Certifying the spin gap of the anion of 1,4-naphthoquinone in the Pariser–Parr–Pople model

The neutral parent is C₁₀H₆O₂, with the SMILES O=C1C=CC(=O)c2ccccc21. Its 12 heavy atoms, numbered in that order, have one π orbital each, and the 13 bonds are 1–2–3–4–5–6, 7–8–9–10–11–12, 2–12, 5–7 and 7–12. The Hamiltonian is H = −t Σ hᵢⱼ + Σ εᵢnᵢ + U Σ nᵢ↑nᵢ↓ + Σ Vᵢⱼ(nᵢ − 1)(nⱼ − 1), where hᵢⱼ = Σσ (c†ᵢσ cⱼσ + h.c.) hops along a bond. Here t = 2.4 eV and U = 8 eV. The site energy εᵢ is −4 eV on oxygens 1 and 6, and 0 elsewhere. The geometry is idealized as flat, with bonds of 1.4 Å, regular rings and radial bonds from the rings. The last sum has each pair of atoms once. At r Å apart, Vᵢⱼ is the screened form U/(2√(1 + 0.6117r²)) rounded to 0.01 eV, which at the shortest distances gives 2.70 eV at 1.40 Å, 1.87 eV at 2.42 Å and 1.66 eV at 2.80 Å.

For 13 π electrons in this finite lattice model, E(S) is the lowest energy with total spin S. Which spin lies lowest, and by how much?

Bounds are rounded outwards (lower ones down, upper ones up). Gaps and percentages come from the rounded numbers.

The Hückel levels are −6.2471, −5.4817, −4.5918, −3.1743, −2.6026, −2.4000, −0.7446, 1.7864, 2.4000, 3.4268, 3.9826 and 5.6464 eV, so 13 free electrons leave an open shell, with one in the orbital at −0.7446 eV. Atom by atom, the frontier orbital is (0.31, −0.42, −0.32, 0.32, 0.42, −0.31, 0.12, −0.26, −0.20, 0.20, 0.26, −0.12) at −0.7446 eV. The table has the first four of the six possible spins.

S | multiplets | free electrons | E(S) ≤ (Lanczos vector)
1/2 | 339,768 | −49.74 | −29.098
3/2 | 283,140 | −45.55 | −26.191
5/2 | 94,380 | −40.55 | −22.592
7/2 | 13,728 | −33.95 | −18.365

The trial states suggest Δ = E(3/2) − E(1/2) ≈ 2.907 eV, but a positive lower bound on Δ needs a lower bound on E(3/2) above −29.098 eV. We minimize ⟨H⟩ over moments for which ⟨A†B⟩ is a positive semidefinite matrix, and verify the dual solution in interval arithmetic. The sector enters as ⟨A†Z⟩ = 0 for Z = Σnᵢ − 13 and the total Sᶻ − S and S⁺, which annihilate a multiplet's top state. Moments are averaged over the symmetry (1↔6, 2↔5, 3↔4, 7↔12, 8↔11, 9↔10). Rung 0 draws A and B from 1, cᵢσ, nᵢ, nᵢ↑nᵢ↓, cᵢ↑cᵢ↓ and the spins Sᵢ, and each later rung adds a family, all together with adjoints, spin-rotated images and i ↔ j.

rung | added | moments | seconds | E(1/2) ≥ | E(3/2) ≥ | Δ ≥ | Δ ≤
0 | – | 468 and 468 | 1.2 | −40.913 | −36.858 | −7.760 | 14.722
1 | nᵢ↓cᵢ↑ on the 12 atoms | 672 and 672 | 1.5 | −31.877 | −29.483 | −0.385 | 5.686
2 | c†ᵢσ cⱼσ′ and cᵢσ cⱼσ′ on the 13 bonds | 1974 and 1974 | 20 | −30.612 | −28.138 | 0.960 | 4.421
3 | Sᶻᵢcⱼ↑ + S⁻ᵢcⱼ↓ on the 13 bonds | 2744 and 2744 | 36 | −30.010 | −27.461 | 1.637 | 3.819
4 | nᵢcⱼ↑ on the 13 bonds | 4030 and 4030 | 102 | −29.816 | −27.251 | 1.847 | 3.625

Rung 2 is the first to prove Δ > 0, and the last bracket is 61% as wide as the expected gap. For the other spins, rung 1 without the condition on S⁺ gives E(S) ≥ −25.800 eV for all S ≥ 5/2. So the ground state is a doublet, and these bounds put every other spin at least 1.847 eV higher. The differences of each rung's two lower bounds, 2.394, 2.474, 2.549 and 2.565 eV from rung 1 on, are only estimates. At rung 2, a rotation-invariant mixture with only ⟨S²⟩ ≥ 15/4 has 851 moments and gives E(3/2) ≥ −30.761 eV, a loss of 2.623 eV. Keeping Sᶻ = 3/2 but dropping the condition on S⁺ gives −28.142 eV, a loss of 0.004 eV.

Some uncertified moments at rung 4, beside the symmetry-averaged trial states', are:

moment | S = 1/2, optimum | S = 1/2, trial | S = 3/2, optimum | S = 3/2, trial
⟨Sᶻ₁⟩ | 0.103 | 0.116 | 0.180 | 0.142
⟨Sᶻ₂⟩ | 0.047 | 0.059 | 0.075 | 0.068
⟨Sᶻ₃⟩ | 0.047 | 0.044 | 0.135 | 0.061
⟨Sᶻ₇⟩ | 0.019 | 0.013 | 0.081 | 0.072
⟨Sᶻ₈⟩ | 0.017 | 0.007 | 0.174 | 0.302
⟨Sᶻ₉⟩ | 0.018 | 0.011 | 0.106 | 0.106
⟨h₁₂⟩ | 1.154 | 1.164 | 1.072 | 1.108
⟨h₂₃⟩ | 1.021 | 1.007 | 0.975 | 0.991
⟨h₂,₁₂⟩ | 0.876 | 0.839 | 0.917 | 0.898
⟨h₃₄⟩ | 1.314 | 1.367 | 1.080 | 1.338
⟨h₇₈⟩ | 1.111 | 1.104 | 0.930 | 0.714
⟨h₇,₁₂⟩ | 1.020 | 1.076 | 0.926 | 1.124
⟨h₈₉⟩ | 1.267 | 1.310 | 0.982 | 0.743
⟨h₉,₁₀⟩ | 1.165 | 1.162 | 1.136 | 1.275
electrons per orbital at −3.1743 | 1.911 | 1.926 | 1.627 | 1.901
electrons per orbital at −2.6026 | 1.858 | 1.858 | 1.561 | 1.190
electrons per orbital at −2.4000 | 1.883 | 1.921 | 1.719 | 1.784
electrons per orbital at −0.7446 | 1.077 | 1.099 | 1.049 | 1.052
electrons per orbital at 1.7864 | 0.158 | 0.105 | 0.646 | 0.740